Building a superpotential for a potential that changes its power, one function at a time

In the continuum in three dimensions, H = −∇² + V(r) (ħ = 1, mass ½), with V(r) = 4(1 + r²)^(3/4). Bound the lowest level E with ℓ = 3 and with ℓ = 6 by factorizing H. Errors are relative to the kinetic energy.

Bounds are rounded outwards (lower ones down, upper ones up). Errors come from the printed numbers, unless stated otherwise; those marked "under" are worst cases, rounded up.

For ℓ = 3 and any φ(r), let A = d/dr − 4/r + φ. On reduced radial functions H = A†A + L, where L = V + φ′ + 8φ/r − φ², so E ≥ inf L (Barta), as A†A ≥ 0. If the solution of Au = 0 has a finite norm and energy, it gives the upper bound ⟨L⟩. Maximizing inf L is a convex problem. Of 32 candidate terms, each step adds the one that does best and can be rounded and proved in interval arithmetic, with near ties going to the shorter formula. A few of the others, picked by rank, are compared with it, using unrounded and uncertified optima. The tables give each step's bounds, L at a few radii, and the time to round and prove the lower bound. Errors are measured from the middle of the node count's interval.

1. Alone, r/√(25 + r²) leaves an error of 0.98%. Using r/(25 + r²) instead would make it 3.0 times as large, and using r e^(−0.04r²) instead would make it 3.7 times as large. With φ = 7.7r/√(25 + r²), L = 4(1 + r²)^(3/4) + 69.3/√(25 + r²) − 59.29r²/(25 + r²) − 7.7r²/(25 + r²)^(3/2) ≥ 17.86, tightest at r ≈ 0 and 2.1. Here u = r⁴ exp(−7.7√(25 + r²)).
2. Adding e^(−2r) removes 55% of the error. That gain would be 99% as large with r e^(−4r²), 94% with r/(0.25 + r²) and 87% with r/√(0.25 + r²). With φ = 7.62r/√(25 + r²) + 0.04e^(−2r), L = 4(1 + r²)^(3/4) + 68.58/√(25 + r²) − 58.0644r²/(25 + r²) − 7.62r²/(25 + r²)^(3/2) + 0.32e^(−2r)/r − 0.08e^(−2r) − 0.6096r e^(−2r)/√(25 + r²) − 0.0016e^(−4r) ≥ 17.895, tightest at r ≈ 1.8. Here u = r⁴ exp(0.02e^(−2r) − 7.62√(25 + r²)).
3. Adding r e^(−0.04r²) removes 66% of the error. That gain would be 91% as large with r/(25 + r²), 56% with 1/(5 + r) and under 1% with 1/r. With φ = 9r/√(25 + r²) + 0.2e^(−2r) − 0.29r e^(−0.04r²), φ′ = 225/(25 + r²)^(3/2) − 0.4e^(−2r) + 0.0116(2r² − 25)e^(−0.04r²) and L ≥ 17.9137, tightest at r ≈ 1.2 and 2.1.
4. Adding r/(4 + r²) removes 98% of the error. That gain would be 96% as large with 1/r. With φ = 10.43r/√(25 + r²) + 0.015e^(−2r) − 0.674r e^(−0.04r²) + 0.51741r/(4 + r²), φ′ = 260.75/(25 + r²)^(3/2) − 0.03e^(−2r) + 0.02696(2r² − 25)e^(−0.04r²) − 0.51741(2 + r)(r − 2)/(4 + r²)² and L ≥ 17.9231, tightest at r ≈ 1.1 and 1.9.

A validated node count gives 17.92328864 < E < 17.92328866, with a kinetic energy near 6.46.
step | lower | error | upper | error | L(0.8) | L(1.3) | L(1.7) | L(2.2) | L(3) | time
1 | 17.86 | 0.98% | 17.92366 | 0.0057% | 17.965 | 17.967 | 17.907 | 17.868 | 18.335 | 30 ms
2 | 17.895 | 0.44% | 17.92426 | 0.015% | 17.899 | 17.907 | 17.896 | 17.935 | 18.538 | 90 ms
3 | 17.9137 | 0.15% | 17.923363 | 0.0012% | 18.0144 | 17.9151 | 17.9191 | 17.9150 | 18.109 | 0.1 s
4 | 17.9231 | 0.0029% | 17.923288693 | under 9×10⁻⁷% | 17.92665 | 17.92319 | 17.92316 | 17.92321 | 17.92328 | 0.2 s

Refitting without one term multiplies the final unrounded error by 360 (r/√(25 + r²)), 17 (e^(−2r)), 89 (r e^(−0.04r²)) and 52 (r/(4 + r²)). At step 4 the dual optimum (uncertified), the lowest-energy distribution that these terms can't rule out, puts probabilities 0.294, 0.680 and 0.026 at r ≈ 1.14, 1.92 and 3.13. Its ⟨r⟩ ≈ 1.72 and ⟨V⟩ ≈ 11.5 compare with the true 1.72 and 11.5.

For ℓ = 6, L = V + φ′ + 14φ/r − φ².

1. Alone, r/√(25 + r²) leaves an error of 0.98%. Using r e^(−0.1r) instead would make it 1.7 times as large, and using r e^(−0.01r²) instead would make it 2.6 times as large. With φ = 7.5r/√(25 + r²), L = 4(1 + r²)^(3/4) + 112.5/√(25 + r²) − 56.25r²/(25 + r²) − 7.5r²/(25 + r²)^(3/2) ≥ 26.265, tightest at r ≈ 2.3. Here u = r⁷ exp(−7.5√(25 + r²)).
2. Adding r e^(−0.04r²) removes 37% of the error. That gain would be 88% as large with r/√(100 + r²). With φ = 8.5r/√(25 + r²) − 0.213r e^(−0.04r²), L = 4(1 + r²)^(3/4) − 3.195e^(−0.04r²) + 0.01704r²e^(−0.04r²) + 127.5/√(25 + r²) − 0.045369r²e^(−0.08r²) + 3.621r²e^(−0.04r²)/√(25 + r²) − 72.25r²/(25 + r²) − 8.5r²/(25 + r²)^(3/2) ≥ 26.302, tightest at r ≈ 0 and 2.5. Here u = r⁷ exp(−8.5√(25 + r²) − 2.6625e^(−0.04r²)).
3. Adding r e^(−0.2r) removes 99.8% of the error. That gain would be 99% as large with r/√(1 + r²). With φ = 9.8236r/√(25 + r²) − 0.7545r e^(−0.04r²) + 0.31059r e^(−0.2r), φ′ = 245.59/(25 + r²)^(3/2) + 0.03018(2r² − 25)e^(−0.04r²) + 0.062118(5 − r)e^(−0.2r) and L ≥ 26.365098, tightest at r ≈ 1.8, 2.4 and 3.1.

A validated node count gives 26.3651971 < E < 26.3651972, with a kinetic energy near 10.2.
step | lower | error | upper | error | L(1) | L(1.9) | L(2.3) | L(2.8) | L(4) | time
1 | 26.265 | 0.98% | 26.3697 | 0.044% | 26.570 | 26.343 | 26.266 | 26.397 | 28.65 | 40 ms
2 | 26.302 | 0.62% | 26.36619 | 0.0097% | 26.476 | 26.385 | 26.313 | 26.346 | 27.72 | 90 ms
3 | 26.365098 | 0.00097% | 26.36519718 | under 8×10⁻⁷% | 26.3796 | 26.365107 | 26.365106 | 26.365128 | 26.3791 | 0.2 s

At step 3 the dual optimum (uncertified), the lowest-energy distribution that these terms can't rule out, puts probabilities 0.36, 0.48 and 0.16 at r ≈ 1.80, 2.44 and 3.04. Its ⟨r⟩ ≈ 2.31 and ⟨V⟩ ≈ 16.1 compare with the true 2.31 and 16.2.

These factorizations alone put the excitation energy between 8.44180 and 8.44210.